Seven s and d bosons between the U(5) and O(6) limits: the lowest L = 4 level

In the interacting boson model of a nucleus, seven bosons occupy one s and five d states. With n_d the number of d bosons, d̃_m = (−1)^m d_(−m) and T_k = [d† × d̃] coupled to rank k,
H = 35 n_d − Q·Q, Q = d†s + s†d̃,
in units of the quadrupole strength. Bound E, the lowest energy with angular momentum L = 4.

After allowing for any numerical error, bounds are rounded outwards (lower ones down, upper ones up), and gaps come from the printed numbers. In the pair matrices, diagonal elements are rounded down, and the others away from zero.

Q is a generator of O(6), and Q·Q = σ(σ + 4) − τ(τ + 3) in the labels of O(6) and O(5). So at L = 4, H = f − σ(σ + 4), with f = 35 n_d + τ(τ + 3), and E is at least the sum of the parts' minima. This L allows τ = 2, 3, 4, 5, 6, … with n_d = τ, τ + 2, …, and f is least at n_d = 2, τ = 2. With σ ≤ 7, E ≥ 80 − 77 ≥ 3.00. The two parts both conserve τ, and together are tridiagonal in n_d, since σ(σ + 4) = 7·11 − P†P with P = d̃·d̃ − s². At τ = 2 the diagonal is (23, 97, 187) and the off-diagonal −(√360, √264), with no eigenvalue below 18.33. Next, τ = 3 has none below 54.87, τ = 4 none below 95.29 and τ = 5 none below 139.39, nor do the remaining τ. So E ≥ 18.33, which is sharp up to rounding, as these matrices are all of H.

H is also a sum over 21 pairs, once one-body terms are shared among 6 partners. On the pair states (s², d²) of spin 0, (sd, d²) of spin 2 and d² of spin 4, the pair Hamiltonian, rounded so that its lowest eigenvalues can only fall, is [−1.6667, −4.4722; −4.4722, 11.3333], [2.8333, 0; 0, 11.3333] and 11.3333, with lowest eigenvalues ≥ −3.0567, 2.8333 and 11.3333. So E ≥ 21·(−3.0567) ≥ −64.20. Fixing ⟨L·L⟩ = 20 gives −22.84.

Squares of one-body operators can't be negative, so they can be subtracted from H first, as can any multiple of L·L − 20, which vanishes in this sector. The best choice, rounded, is O₁†·O₁ + 1.24 (L·L − 20), with O₁ = −0.3 d†s + 1.7 s†d̃. The pair matrices become [−0.6358, −2.1914; −2.1914, 23.9509], [−0.7624, 0; 0, 16.5109] and −0.8491, with lowest eigenvalues ≥ −0.8296, −0.7624 and −0.8491. So E ≥ 21·(−0.8491) ≥ −17.84. Unrounded, the bound is −17.32. Reoptimized, it falls to −22.84 without the squares of rank 2, while any other one kind can be left out to these digits.

The lowest L = 4 states of the three symmetry limits, and diagonalization (48 states), give upper bounds. The relaxations' moments are uncertified.
source | bound on E | ⟨n_d⟩ | ⟨n_d²⟩ | ⟨Q·Q⟩
U(5) vibrator | ≤ 23.01 | 2.00 | 4.00 | 47.00
O(6) γ-soft rotor | ≤ 46.76 | 3.25 | 12.04 | 67.00
SU(3) rotor | ≤ 103.74 | 4.56 | 22.35 | 56.01
diagonalization | ≤ 18.34 | 2.12 | 4.70 | 55.74
with squares (30 ms) | ≥ −17.32 | 0.80 | 5.14 | 45.24
pairs and L·L (20 ms) | ≥ −22.84 | 0.99 | 6.90 | 57.34
So 18.33 ≤ E ≤ 18.34, with the lower bound from the tridiagonal matrices. Relative to the quadrupole energy 55.74, the gaps are 28% for the separate Casimirs, 74% for pairs with ⟨L·L⟩ fixed and 64% with squares. Those last two fix only the mean of L·L, and mixing 2/21 of the true L = 14 level into the L = 0 one meets that at the energy (2/21)·238.00 + (19/21)·(−41.90) ≈ −15.24, which no positivity condition could exclude.

Two lower bounds and the upper bound, for even L up to 8:
L | tridiagonal | with squares | E ≤
0 | −41.91 | −41.96 | −41.90
2 | −14.07 | −34.63 | −14.06
4 | 18.33 | −17.32 | 18.34
6 | 54.87 | 10.02 | 54.88
8 | 95.29 | 49.05 | 95.30
E(2) − E(0) lies between 27.83 and 27.85, and the ratio [E(4) − E(0)]/[E(2) − E(0)] between 2.16 and 2.17, which excludes a harmonic vibrator's 2 and a rigid rotor's 10/3.